Temple and Lehmann bounds for a Coulomb, logarithmic and linear potential for charmonium in the s wave

In the continuum in three dimensions, H = −0.625∇² + V(r), in GeV and GeV⁻¹, for two quarks of mass 1.6, with V(r) = −0.25/r + 0.4 ln r + 0.1r. Bound the lowest level E with ℓ = 0, using N-term polynomials in r times r e^(−0.8r) or in r² times r e^(−0.2r²) as reduced radial functions. Errors are relative to the kinetic energy.

Bounds are rounded outwards (lower ones down, upper ones up), and Temple's parameter ρ is rounded down. Errors and the gap come from the printed numbers.

Temple's bound, E ≥ ⟨H⟩ − σ²/(ρ − ⟨H⟩) with σ² = ⟨H²⟩ − ⟨H⟩², follows from (H − E)(H − ρ) ≥ 0. It needs a ρ above ⟨H⟩ and no higher than the rest of this sector's spectrum. Interval arithmetic shows V ≥ 1.3302 − 0.0116736/sinh²(0.32r) − 1.64864 sech²(0.32r). That Pöschl–Teller potential, a constant plus 0.625[α²s(s − 1)/sinh²(αr) − α²b(b + 1) sech²(αr)] with α = 0.32, s = 0.76 and b = 4.6, adds 0.625[−α²(b − s − 2n)²] to that constant for n nodes. It therefore has its second level at 1.3302 + 0.625[−(0.32·1.84)²] ≈ 1.1135, so take ρ = 1.11. For reference, node counting gives 0.546471834 < E < 0.546471835, with a kinetic energy near 0.385. The tables give the N-term Ritz upper bound, that state's variance and Temple bound, and Lehmann's lower bound. Brackets give errors from the middle of the node count's interval.

For u = r e^(−0.8r), Hu/u = 0.75/r − 0.4 + 0.1r + 0.4 ln r. ⟨1/r⟩ = 4/5 = 0.8, ⟨r⟩ = 15/8 = 1.875 and ⟨ln r⟩ ≈ 0.452781, so ⟨H⟩ ≈ 0.568612. The square is 0.5625/r² − 0.6/r + 0.31 − 0.08r + 0.01r² + 0.16 ln²(r) + 0.6 ln(r)/r − 0.32 ln r + 0.08r ln r, so ⟨H²⟩ ≈ 0.7200 − 0.4800 + 0.3100 − 0.1500 + 0.0469 + 0.0960 − 0.0227 − 0.1449 + 0.1179 ≈ 0.4932 and σ² ≈ 0.1699. Temple subtracts 0.1699/0.5414 ≈ 0.3138.
With u normalized and ru added, the matrices of 1, H and H² are S ≈ [[1, 1.875], [1.875, 4.6875]], H ≈ [[0.568612, 1.05834], [1.05834, 3.56381]] and G ≈ [[0.493228, 0.324317], [0.324317, 3.71313]]. From the unrounded entries, Ritz's equation is λ² − 1.92889λ + 0.773419 ≈ 0. Lehmann's bound, the best Temple bound in the span, is the root below ρ of det(G − ρH − λ(H − ρS)), here λ² − 8.70229λ + 4.34231 ≈ 0.
N | Ritz | its σ² | its Temple bound | Lehmann
1 | 0.569 (5.9%) | 0.170 | 0.254 (76%) | 0.254 (76%)
2 | 0.5686 (5.7%) | 0.1601 | 0.272 (71%) | 0.531 (4.0%)
3 | 0.5506 (1.1%) | 0.0205 | 0.513 (8.7%) | 0.5431 (0.88%)
4 | 0.54662 (0.038%) | 0.000296 | 0.54609 (0.099%) | 0.54619 (0.073%)
6 | 0.546500 (0.0073%) | 0.0001858 | 0.54617 (0.078%) | 0.54636 (0.029%)
8 | 0.54647270 (0.00022%) | 0.000125 | 0.54625 (0.058%) | 0.546409 (0.016%)
At N = 8 (0.2 s), the Ritz state's innermost 1% of probability carries 96% of σ², and its outermost 1% carries under 1%. The node count's ρ = 1.182 would take Lehmann's bound to 0.546435 (0.0096%).

For u = r e^(−0.2r²), Hu/u = −0.25/r + 0.75 + 0.1r − 0.1r² + 0.4 ln r. ⟨1/r⟩ = 0.4√10/√π ≈ 0.713650, ⟨r⟩ = √10/√π ≈ 1.78412, ⟨r²⟩ = 15/4 = 3.75 and ⟨ln r⟩ ≈ 0.476390, so ⟨H⟩ ≈ 0.565556. The square is 0.0625/r² − 0.375/r + 0.5125 + 0.2r − 0.14r² − 0.02r³ + 0.01r⁴ + 0.16 ln²(r) − 0.2 ln(r)/r + 0.6 ln r + 0.08r ln r − 0.08r² ln r, so ⟨H²⟩ ≈ 0.0500000 − 0.2676186 + 0.5125000 + 0.3568248 − 0.5250000 − 0.1784124 + 0.2343750 + 0.0737037 − 0.0241981 + 0.2858342 + 0.0955630 − 0.2429171 ≈ 0.37065 and σ² ≈ 0.05080. Temple subtracts 0.05080/0.5444 ≈ 0.09331.
Adding r²u gives S ≈ [[1, 3.75], [3.75, 23.4375]], H ≈ [[0.565556, 2.12937], [2.12937, 20.3718]] and G ≈ [[0.370655, 1.35233], [1.35233, 22.2554]]. From the unrounded entries, Ritz's equation is λ² − 1.88339λ + 0.745300 ≈ 0. Lehmann's is λ² − 2.32493λ + 0.877389 ≈ 0.
N | Ritz | its σ² | its Temple bound | Lehmann
1 | 0.566 (5.1%) | 0.0508 | 0.472 (19%) | 0.472 (19%)
2 | 0.566 (5.1%) | 0.0509 | 0.472 (19%) | 0.474 (19%)
3 | 0.5518 (1.4%) | 0.0325 | 0.493 (14%) | 0.506 (11%)
4 | 0.5508 (1.1%) | 0.0303 | 0.496 (13%) | 0.506 (11%)
6 | 0.5485 (0.53%) | 0.0230 | 0.507 (10%) | 0.516 (7.9%)
8 | 0.5477 (0.32%) | 0.0190 | 0.513 (8.7%) | 0.521 (6.6%)
At N = 8 (0.9 s), the Ritz state's innermost 1% of probability carries 74% of σ², and its outermost 1% carries 2%.

With ρ = 1.11, the tables give at best 0.546409 ≤ E ≤ 0.54647270, a gap of 0.017%.